Nucleation of superconductivity at a surface in a reversing magnetic field

The linearized Ginzburg–Landau operator H = −∂²/∂x² + (−i∂/∂y − A(x))² acts in the continuum half-plane, with ∂ψ/∂x = 0 at x = 0. The field B = A′ is 0 for 0 < x < 1.5, −0.5 for 1.5 < x < 3 and 1 for x > 3, and A(0) = 0. Enclose E, the bottom of the spectrum.

Bounds are rounded outwards (lower ones down, upper ones up), and the least values of G and the parabolas' minima are rounded down. Gaps come from the printed numbers.

Here A = 0, −½x + 0.75 and x − 3.75 in turn. For ψ = e^(iky)f(x), the potential for f is (A − k)², with lowest level E(k).

From above, take f = 15 + 2x − x² on 0 < x < 5, and 0 elsewhere.
x | ∫f² | ∫f′² | ∫Af² | ∫A²f²
0 to 1.5 | 59553/160 | 3/2 | 0 | 0
1.5 to 3 | 49023/160 | 21/2 | −134379/1280 | 892053/17920
3 to 5 | 1696/15 | 224/3 | −344/15 | 2438/105
The best k is ⟨A⟩ ≈ −0.1616, with energy 0.1095 + 0.0922 − 0.0261, so E ≤ 0.176.

At k = −0.1, for any continuous F, expanding ∫(f′ + Ff)² ≥ 0 bounds E(k) by the least of G = F′ − F² + (A + 0.1)².
x | F | G | least
0 to 0.25 | 0.12x | 0.13 − 0.0144x² | 0.129
0.25 to 0.5 | 0.12x | 0.13 − 0.0144x² | 0.126
0.5 to 0.75 | 0.12x | 0.13 − 0.0144x² | 0.121
0.75 to 1 | 0.12x | 0.13 − 0.0144x² | 0.115
1 to 1.25 | 0.12x | 0.13 − 0.0144x² | 0.107
1.25 to 1.5 | 0.12x | 0.13 − 0.0144x² | 0.097
1.5 to 1.75 | −0.06 + 0.16x | 0.8789 − 0.8308x + 0.2244x² | 0.112
1.75 to 2 | −0.06 + 0.16x | 0.8789 − 0.8308x + 0.2244x² | 0.109
2 to 2.25 | −0.06 + 0.16x | 0.8789 − 0.8308x + 0.2244x² | 0.114
2.25 to 2.5 | 0.03 + 0.12x | 0.8416 − 0.8572x + 0.2356x² | 0.105
2.5 to 2.75 | 0.23 + 0.04x | 0.7096 − 0.8684x + 0.2484x² | 0.091
2.75 to 3 | 0.45 − 0.04x | 0.48 − 0.814x + 0.2484x² | 0.120
3 to 3.25 | 0.09 + 0.08x | 13.3944 − 7.3144x + 0.9936x² | 0.117
3.25 to 3.5 | −0.43 + 0.24x | 13.3776 − 7.0936x + 0.9424x² | 0.094
above 3.5 | −1.69 + 0.6x | 11.0664 − 5.272x + 0.64x² | 0.209
The boundary term has the right sign, as F(0) = 0 ≥ 0, so E(−0.1) ≥ 0.091, against an uncertified estimate of 0.140.

Outside −3.25 ≤ k ≤ 2.5, |A − k| ≥ 2.5 for 0 ≤ x ≤ 3. Any zero of A − k then has 2.5 magnetic lengths of uniform field on each side. Cut out with Neumann ends, that oscillator starts above 0.98|B|, and the potential is higher everywhere else, so E(k) ≥ 0.98. In between, E(k) − k² is a minimum of functions linear in k, so it's concave and lies above its chords. Fine step potentials bound E(k) at each node:
k | E(k) ≥ | parabola below E back to the last node (rounded) | its minimum
−3.25 | 8.673 | – | –
−0.6 | 0.345 | k² + 0.7074k + 0.4094 | 0.345 at −0.6
−0.1 | 0.139 | k² + 0.2880k + 0.1578 | 0.137 at −0.14
0 | 0.150 | k² + 0.2100k + 0.1500 | 0.139 at −0.1
0.2 | 0.227 | k² + 0.1850k + 0.1500 | 0.150 at 0
1.1 | 0.987 | k² − 0.4556k + 0.2781 | 0.226 at 0.23
2.5 | 0.999 | k² − 3.59143k + 3.72757 | 0.502 at 1.80
The weakest stretch, −0.6 to −0.1, gives E ≥ 0.137.

Finite elements at k = −0.113 give E ≤ 0.139514. Adding nodes where the bound is weakest, with each E(k) bounded to five places:
nodes | weakest k | lower | gap/max abs(B) | seconds
2 | 0.29 | −3.9 | 4.0 | 0.5
4 | −0.31 | 0.052 | 0.088 | 0.9
7 | −0.14 | 0.1376 | 0.0019 | 1
9 | −0.11 | 0.139487 | 2.7e-5 | 2
With 9 nodes, the parabolas stay above the unrounded upper bound outside [−0.12, −0.1], so any minimizing k lies there.

At k = −0.113, ⟨x⟩ ≈ 1.41, ⟨(A − k)²⟩ ≈ 0.0535 and E″ ≈ 1.8, and the regions hold 0.5940, 0.3186 and 0.0874 of the state (uncertified). The band dips at least 0.860 below the bulk Landau level 1.